Bazley's bounds for two electrons on a 3-sphere, with truncated Coulomb repulsion

Two electrons on the surface of a 3-sphere in ℝ⁴ have H = −½(∇₁² + ∇₂²) + V, with V = 10/(0.5 + r) along the chord r, for unit radius. E is the lowest level of symmetry ¹Fᵉ, whose states are functions of r times (ζ₁z₂ − ζ₂z₁)(ζ₁² − ζ₂²), with ζ = x + iy.

Bounds are rounded outwards (lower ones down, upper ones up). Gaps come from the printed numbers.

Write the state as f(r) times the free state with orbital momenta 1 and 3. On f, H = 9 + K + V, and means ⟨…⟩ have the weight r⁶(4 − r²)^(5/2) on [0, 2]. Here Krᵏ = ¼k(k + 12) rᵏ − k(k + 5) rᵏ⁻², so Kr² = −14 + 7r² and Kr⁴ = −36r² + 16r⁴. ⟨Krᵏ⟩ = 0 and ⟨r⟩ = μ = (65536/15015)/π ≈ 1.389328 give ⟨r²⟩ = 2, ⟨r³⟩ = (32/15)μ, ⟨r⁴⟩ = 9/2, ⟨r⁵⟩ = (256/51)μ, ⟨r⁶⟩ = 11, ⟨r⁷⟩ = (4096/323)μ, ⟨r⁸⟩ = 143/5 and ⟨r⁹⟩ = (32768/969)μ.

K has eigenfunctions f₀ = 1, f₁ = 1 − (1/2)r² and f₂ = 1 − (8/7)r² + (2/7)r⁴, at 0, 7 and 16, and ⟨f₁²⟩ = ⟨1 − r² + (1/4)r⁴⟩ = 1 − 2 + 9/8 = 1/8 and ⟨f₂²⟩ = ⟨1 − (16/7)r² + (92/49)r⁴ − (32/49)r⁶ + (4/49)r⁸⟩ = 1 − 32/7 + 414/49 − 352/49 + 572/245 = 1/35. If P projects on the first n, Schwarz's inequality gives Bazley's V ≥ P(PV⁻¹P)⁻¹P. K plus this smaller operator is an n × n matrix with all other levels untouched, so its levels are lower bounds. V⁻¹ = (0.5 + r)/10 needs
⟨f₀|0.5 + r|f₀⟩ = ⟨1/2 + r⟩ = 1/2 + μ
⟨f₀|0.5 + r|f₁⟩ = ⟨1/2 + r − (1/4)r² − (1/2)r³⟩ = 1/2 + μ − 1/2 − (16/15)μ = −(1/15)μ
⟨f₁|0.5 + r|f₁⟩ = ⟨1/2 + r − (1/2)r² − r³ + (1/8)r⁴ + (1/4)r⁵⟩ = 1/16 + (31/255)μ
⟨f₀|0.5 + r|f₂⟩ = ⟨1/2 + r − (4/7)r² − (8/7)r³ + (1/7)r⁴ + (2/7)r⁵⟩ = −(1/255)μ
⟨f₁|0.5 + r|f₂⟩ = ⟨1/2 + r − (23/28)r² − (23/14)r³ + (3/7)r⁴ + (6/7)r⁵ − (1/14)r⁶ − (1/7)r⁷⟩ = −(67/4845)μ
⟨f₂|0.5 + r|f₂⟩ = ⟨1/2 + r − (8/7)r² − (16/7)r³ + (46/49)r⁴ + (92/49)r⁵ − (16/49)r⁶ − (32/49)r⁷ + (2/49)r⁸ + (4/49)r⁹⟩ = 1/70 + (6493/237405)μ.
Normalized, V⁻¹ ≈ [[0.1889, −0.02620, −0.003223], [−0.02620, 0.1851, −0.03215], [−0.003223, −0.03215, 0.1830]], which is inverted before rounding.
n = 1 gives the level 10/(1/2 + μ) ≈ 5.293 < 7, so E − 9 ≥ 5.292.
For n = 2, inverting and adding K gives [[5.399, 0.764], [0.764, 12.510]], with lowest eigenvalue 8.9545 − √(3.5555² + 0.764²) ≈ 5.318 < 16, so E − 9 ≥ 5.317.
For n = 3, inverting and adding K gives [[5.409, 0.807, 0.237], [0.807, 12.692, 1.014], [0.237, 1.014, 21.647]], with lowest eigenvalue 5.320 < 27, so E − 9 ≥ 5.319.

Rayleigh–Ritz in the same functions gives upper bounds. Here are the bounds on E − 9, with gaps relative to V's shift of this level, about 5.32.
n | lower | upper | gap
1 | 5.292 | 5.411 | 2.2%
2 | 5.3176 | 5.3214 | 0.071%
4 | 5.31987 | 5.32002 | 0.0028%
8 | 5.3199884 | 5.3199911 | 5.1×10⁻⁵%
16 | 5.319990824 | 5.319990846 | 4.1×10⁻⁷%
32 | 5.31999084481 | 5.31999084491 | 1.9×10⁻⁹%
Altogether 14.31999084481 ≤ E ≤ 14.31999084491.